Temple's inequality by Wick ordering in two dimensions

A particle in two dimensions has H = −∇² + V with V = x⁴/4 + 2x²y² + y⁴/4 + x² + xy/2 + y² (ħ²/2m = 1). E₀ is its lowest energy. Enclose E₀ from the mean and variance of H in a Gaussian.

Bounds are rounded outwards (lower ones down, upper ones up), and energy variances are rounded up. Gaps and percentages come from the rounded numbers as printed.

The ground state is unchanged by every reversal of coordinates that keeps V; let E₁ be the next such level. With V₀ = 9x²/4 + 9y²/4,
  V − V₀ = (1/4)(x² + y² − 5/2)² + (3/2)(xy + 1/6)² − 77/48
V₀'s first such excited state is the one that grows as x² times its Gaussian, at 3/2 + 3/2 + 3 + 3 = 9, so E₁ ≥ 9 − 77/48 > 73/10 = ρ. If E₁ ≥ ρ, then (H − E₀)(H − ρ) ≥ 0, so a state of mean energy η < ρ and variance σ² gives Temple's bounds η − σ²/(ρ − η) ≤ E₀ ≤ η.

If a Gaussian φ² gives x the variance α, the Wick powers :x²: = x² − α, :x³: = x³ − 3αx and :x⁴: = x⁴ − 6αx² + 3α² are orthogonal, with ⟨(:xⁿ:)²⟩ = n!αⁿ. Mixed powers are their products. In them, the constant term of Hφ/φ is η and the rest gives σ².

Take φ = e^(−x² − y²), with variances (1/4, 1/4). Then
  Hφ/φ = x⁴/4 + 2x²y² + y⁴/4 − 3x² + xy/2 − 3y² + 4
    = (1/4):x⁴: + 2:x²y²: + (1/4):y⁴: − (17/8):x²: + (1/2):xy: − (17/8):y²: + 87/32
  σ² = (1/4)²(3/32) + 2²(1/64) + (1/4)²(3/32) + (17/8)²(1/8) + (1/2)²(1/16) + (17/8)²(1/8) ≤ 1.22
with 46% of that from :x²:. So η = 87/32 and E₀ ≥ 87/32 − 1.22/(73/10 − 87/32) > 2.452.

Take φ = e^(−3x²/4 − 3y²/4), with variances (1/3, 1/3). Then
  Hφ/φ = x⁴/4 + 2x²y² + y⁴/4 − 5x²/4 + xy/2 − 5y²/4 + 3
    = (1/4):x⁴: + 2:x²y²: + (1/4):y⁴: − (1/12):x²: + (1/2):xy: − (1/12):y²: + 23/9
  σ² = (1/4)²(8/27) + 2²(4/81) + (1/4)²(8/27) + (1/12)²(2/9) + (1/2)²(1/9) + (1/12)²(2/9) ≤ 0.266
with 74% of that from :x²y²:. So η = 23/9 and E₀ ≥ 23/9 − 0.266/(73/10 − 23/9) = 68611/27450 > 2.499.

So 2.499 ≤ E₀ ≤ 2.556, a gap of 2.2% of the zero-point energy. Numerically (uncertified) E₀ ≈ 2.5347. On the same scale the lower bounds 2.452 and 2.499 miss it by 3.3% and 1.4%, and the upper bounds 2.719 and 2.556 by 7.3% and 0.84%.